Gap of a frustration-free condensate with 6 modes

N bosons with annihilators a, b, c, d, e, f have the Hamiltonian H/N, where H = B₁†B₁ + B₂†B₂ + B₃†B₃ + B₄†B₄ + B₅†B₅ + 2B₆†B₆ + B₇†B₇ + B₈†B₈ + B₉†B₉ + 2B₁₀†B₁₀ and
B₁ = ac − b²
B₂ = ad − bc
B₃ = ae − bd
B₄ = af − 2be
B₅ = bd − c²
B₆ = be − cd
B₇ = bf − 2ce
B₈ = ce − d²
B₉ = cf − 2de
B₁₀ = df − 2e²
Bound the least nonzero level Δ as N → ∞.

All bounds are rounded outwards (lower ones down, upper ones up). The percentage width comes from the printed bounds.

H is a sum of positive terms hᵢⱼ, one for each pair of particles. On monomials in the creation operators it acts by differentiation, and is an integer matrix. It conserves n(b) + 2n(c) + 3n(d) + 4n(e) + 5n(f). Two particles: H = [[1,−2], [−1,2]] on ac,b²; H = [[1,−1], [−1,1]] on ad,bc; H = [[1,−1,0], [−1,2,−2], [0,−1,2]] on ae,bd,c²; H = [[1,−2,0], [−2,6,−2], [0,−2,2]] on af,be,cd; H = [[1,−2,0], [−2,5,−2], [0,−1,2]] on bf,ce,d²; H = [[1,−2], [−2,4]] on cf,de; H = [[2,−8], [−4,16]] on df,e²; and H = 0 on any other pair. So a pair term has norm 18.

Upper bounds. A condensate φ on which every B vanishes has zero energy. Move one boson to an eigenvector of the weighted sum of ∇B∇Bᵀ/|φ|². That state is an eigenstate of H/N up to an error of order 1/√N, so each nonzero eigenvalue x is at least Δ. For example, by amplitudes a:b:c:d:e:f,
1:0:0:0:0:0 has [[0,0,0,0,0,0], [0,0,0,0,0,0], [0,0,1,0,0,0], [0,0,0,1,0,0], [0,0,0,0,1,0], [0,0,0,0,0,1]], x²(x − 1)⁴ = 0, so Δ ≤ 1.
0:0:0:0:0:1 has [[1,0,0,0,0,0], [0,1,0,0,0,0], [0,0,1,0,0,0], [0,0,0,2,0,0], [0,0,0,0,0,0], [0,0,0,0,0,0]], x²(x − 1)³(x − 2) = 0, so Δ ≤ 1.
16:8:4:2:1:1 has [[22,−76,48,24,0,16], [−76,287,−246,−40,8,−24], [48,−246,398,−182,−16,−12], [24,−40,−182,438,−208,−4], [0,8,−16,−208,768,−352], [16,−24,−12,−4,−352,344]]/342, so Δ ≤ 0.4589.
1:1:1:1:1:2 has [[7,−8,0,0,−3,2], [−8,17,−9,−1,1,0], [0,−9,17,−7,−1,0], [0,−1,−7,21,−17,2], [−3,1,−1,−17,48,−14], [2,0,0,2,−14,5]]/9, x²(81x⁴ − 1035x³ + 4215x² − 6589x + 3360) = 0, so Δ ≤ 1.037.

Lower bounds. H² sums products of pair terms that coincide (≥ 0), share one particle (T) or are disjoint (R ≥ 0). If T + tR ≥ κH for n particles and some fixed t, averaging over the n-subsets of N particles gives T + tR(n − 3)/(N − 3) ≥ κH(N − 2)/(n − 2). For large N the left side is at most H², so Δ ≥ κ/(n − 2). For n = 3, κ is the least generalized eigenvalue away from the zero mode. On the worst classes of connected states on which H acts:
a²f,abe,acd,b²d,bc²: H = [[2,−2,0,0,0], [−4,7,−2,−2,0], [0,−2,4,−2,−2], [0,−1,−1,6,−2], [0,0,−1,−2,4]], T = [[2,−4,0,4,0], [−8,17,−4,−16,6], [0,−4,11,−6,−8], [4,−8,−3,24,−10], [0,3,−4,−10,12]], 13κ⁴ − 118κ³ + 325κ² − 247κ − 49 = 0, κ = −0.1619
adf,ae²,bcf,bde,c²e,cd²: H = [[4,−8,−1,−2,0,0], [−4,18,0,−1,0,0], [−1,0,3,−2,−4,0], [−2,−2,−2,12,−2,−4], [0,0,−2,−1,12,−2], [0,0,0,−2,−2,6]], T = [[10,−28,−1,−8,8,0], [−14,66,6,−19,0,4], [−1,12,10,−14,−32,12], [−8,−38,−14,93,−24,−36], [4,0,−16,−12,90,−18], [0,4,6,−18,−18,26]], 627κ⁵ − 13648κ⁴ + 103976κ³ − 324848κ² + 367033κ − 41140 = 0, κ = 0.1255
aef,bdf,be²,c²f,cde,d³: H = [[2,−1,−4,0,0,0], [−1,5,−8,−2,−2,0], [−2,−4,28,0,−2,0], [0,−1,0,4,−2,0], [0,−2,−4,−4,11,−6], [0,0,0,0,−1,6]], T = [[6,12,−84,0,6,0], [12,16,−108,−2,0,0], [−42,−54,456,16,−54,12], [0,−1,16,10,−18,12], [6,0,−108,−36,88,−60], [0,0,4,4,−10,24]], 46κ⁵ − 1231κ⁴ + 8478κ³ − 12798κ² − 14374κ + 17004 = 0, κ = −1.175
af²,bef,cdf,ce²,d²e: H = [[2,−2,0,0,0], [−4,7,−2,−4,0], [0,−2,5,−8,−4], [0,−2,−4,26,−2], [0,0,−2,−2,10]], T = [[2,−4,0,8,0], [−8,20,8,−92,12], [0,8,20,−88,−24], [8,−46,−44,370,−42], [0,6,−12,−42,66]], 43κ⁴ − 938κ³ + 4747κ² − 3212κ − 1920 = 0, κ = −0.3747
bf²,cef,d²f,de²: H = [[2,−2,0,0], [−4,6,−2,−4], [0,−1,6,−8], [0,−2,−8,24]], T = [[2,−4,0,8], [−8,18,22,−84], [0,11,24,−92], [8,−42,−92,320]], 5κ³ − 69κ² + 3κ + 97 = 0, κ = −1.120
That proves nothing.
For n = 4, t = 1, κ is the least generalized eigenvalue away from the zero mode. On the worst classes of connected states on which H acts:
the 12 states connected to a²f²: κ = −0.07422
the 8 states connected to aef²: κ = −0.8334
af³,bef²,cdf²,ce²f,d²ef,de³: H = [[3,−2,0,0,0,0], [−6,8,−2,−4,0,0], [0,−2,8,−8,−4,0], [0,−4,−8,27,−2,−6], [0,0,−4,−2,14,−24], [0,0,0,−2,−8,60]], T + R = [[6,−8,0,8,0,0], [−24,42,16,−100,12,24], [0,16,58,−120,−52,144], [24,−100,−120,470,12,−444], [0,12,−52,12,290,−1332], [0,8,48,−148,−444,2880]], 149κ⁵ − 11283κ⁴ + 224313κ³ − 1409851κ² + 2144432κ + 658324 = 0, κ = −0.2605
bf³,cef²,d²f²,de²f,e⁴: H = [[3,−2,0,0,0], [−6,7,−2,−4,0], [0,−1,10,−8,0], [0,−4,−16,26,−48], [0,0,0,−4,96]], T + R = [[6,−8,0,8,0], [−24,38,44,−96,192], [0,22,80,−140,384], [24,−96,−280,648,−4992], [0,16,64,−416,7680]], 7κ⁴ − 691κ³ + 10376κ² − 17516κ − 18752 = 0, κ = −0.7349
That proves nothing.

Lower bounds on Δ as n grows. Knabe's version uses only the n-particle gap ε and the pair term's norm, and the other columns are κ/(n − 2):
n | largest matrix | gap ε of H ≥ | Knabe (ε − 18)/(n − 2) | t = 0 | t = 1 | t = 100 | seconds
3 | 6 | 1.571 | none | fails (≈ −1.2) | fails (≈ −1.2) | fails (≈ −1.2) | 0.05
4 | 12 | 1.793 | none | fails (≈ −0.55) | fails (≈ −0.42) | 0.00112 | 0.1
5 | 20 | 2.134 | none | fails (≈ −0.25) | fails (≈ −0.064) | 0.0952 | 0.1
7 | 49 | 3.01 | none | 0.0482 | 0.169 | 0.213 | 0.4
10 | 141 | 4.269 | none | 0.211 | 0.287 | 0.314 | 1

So 0.314 ≤ Δ ≤ 0.4589, a width of 32% of the upper bound. A worst state (uncertified) at n = 10, t = 100 has mean composition 73:16:3:<1:2:6%, against 75:19:5:1:<1:<1% for the best condensate above.